The low levels of He₄H₂⁹⁺ as a piece of the diamond lattice

Nuclei 1–6, of charges 2, 1, 2, 2, 1, 2, are fixed at (0,0,1), (1,1,0), (2,2,1), (3,3,0), (4,4,1) and (5,5,0), in units of 0.6/√3. An electron in ℝ³, at distances r₁, …, r₆ from them, has H = −½Δ − 2/r₁ − 1/r₂ − 2/r₃ − 2/r₄ − 1/r₅ − 2/r₆ in atomic units. Which levels lie below −4.5, and in what order?

Bounds are rounded outwards (lower ones down, upper ones up). Gaps come from the printed bounds.

The point group C₂h makes the sites within {1,6}, {2,5} and {3,4} equivalent. Its 4 symmetry sectors are named here by a function that belongs to each, about the centroid, (s) being the invariant one. The second level of (s) is called 2(s). One s orbital on each of the 6 sites spans 3×(s) and 3×(z), and the 18 p orbitals span 6×(s), 6×(z), 3×(x−y) and 3×(x²−y²).

The table gives the distances Rᵢⱼ and, from their unrounded values, the potential of the other charges Zⱼ and ⟨H⟩ (rounded up) in each nucleus's own 1s orbital.
site | to 1 | to 2 | to 3 | to 4 | to 5 | to 6 | Σ Zⱼ/Rᵢⱼ | 1s energy
1 | 0 | 0.6 | 0.980 | 1.51 | 1.96 | 2.47 | 6.35 | −7.88
2 | 0.6 | 0 | 0.6 | 0.980 | 1.51 | 1.96 | 10.4 | −6.96
3 | 0.980 | 0.6 | 0 | 0.6 | 0.980 | 1.51 | 9.39 | −10.1

By Birman–Schwinger, the levels below −(3)²/2 are as many as the eigenvalues above 3 of Σ ZᵢPᵢₙ/n, where Zᵢ is site i's charge and Pᵢₙ projects on its shell n of Sturmians (hydrogen orbitals with exponent 3) in the inner product of −½Δ + 4.5. Past shell N, replacing 1/n by 0 can only lower that count, and by 1/(N+1) only raise it. The larger count is finite once 10/(N+1) < 3, from N = 3 on. Interval arithmetic gives these numbers of levels in each sector, and of states in all:
N | (s) | (z) | (x−y) | (x²−y²) | states | time
2 | ≥1 | ≥1 | ≥0 | ≥0 | ≥2 | 7 ms
3 | 2–6 | 2–6 | 1–2 | 0–1 | 5–15 | 20 ms
4 | 2–4 | 2–3 | 1 | 0–1 | 5–9 | 20 ms
6 | 4 | 3 | 1 | 1 | 9 | 50 ms
So exactly 9 states, not counting spin, lie below −4.5.

Moving the exponent from 3 until a count changes encloses each level E.
level | N=4 (0.1 s) | N=8 (0.5 s) | N=12 (4.9 s) | functions | last gap/(−E)
1(s) | [−11.7, −10.6] | [−11.485, −11.416] | [−11.470, −11.449] | 1092 | 0.2%
2(s) | [−8.22, −5.75] | [−7.54, −7.30] | [−7.489, −7.428] | 1092 | 0.8%
3(s) | [−5.40, −4.26] | [−5.034, −4.940] | [−5.015, −4.993] | 1092 | 0.4%
4(s) | [−5.21, −3.81] | [−4.959, −4.888] | [−4.946, −4.932] | 1092 | 0.3%
1(z) | [−9.53, −7.78] | [−9.15, −9.02] | [−9.119, −9.089] | 1092 | 0.3%
2(z) | [−6.94, −5.99] | [−6.677, −6.620] | [−6.665, −6.653] | 1092 | 0.2%
3(z) | [−6.43, −3.55] | [−5.55, −5.20] | [−5.469, −5.389] | 1092 | 1%
1(x−y) | [−6.45, −5.78] | [−6.339, −6.315] | [−6.3352, −6.3321] | 858 | 0.05%
1(x²−y²) | [−5.06, −3.71] | [−4.804, −4.749] | [−4.7956, −4.7884] | 858 | 0.2%
Of 27 pairs of levels in different sectors, these columns order 16, 27 and 27. N = 12 proves 1(s) < 1(z) < 2(s) < 2(z) < 1(x−y) < 3(z) < 3(s) < 4(s) < 1(x²−y²).

The first excitation, to 1(z), costs between 2.33 and 2.39.

With all lengths times 2, N = 12 gives 1(s) in [−7.095, −7.040], 1(z) in [−6.054, −5.985], 2(s) in [−5.42, −5.28], 2(z) in [−5.20, −5.03], 1(x−y) in [−4.2789, −4.2720], 3(z) in [−4.533, −4.462], 3(s) in [−4.07, −3.94], 4(s) in [−3.617, −3.554] and 1(x²−y²) in [−3.583, −3.568]. So on the way 1(x−y) crosses 3(z).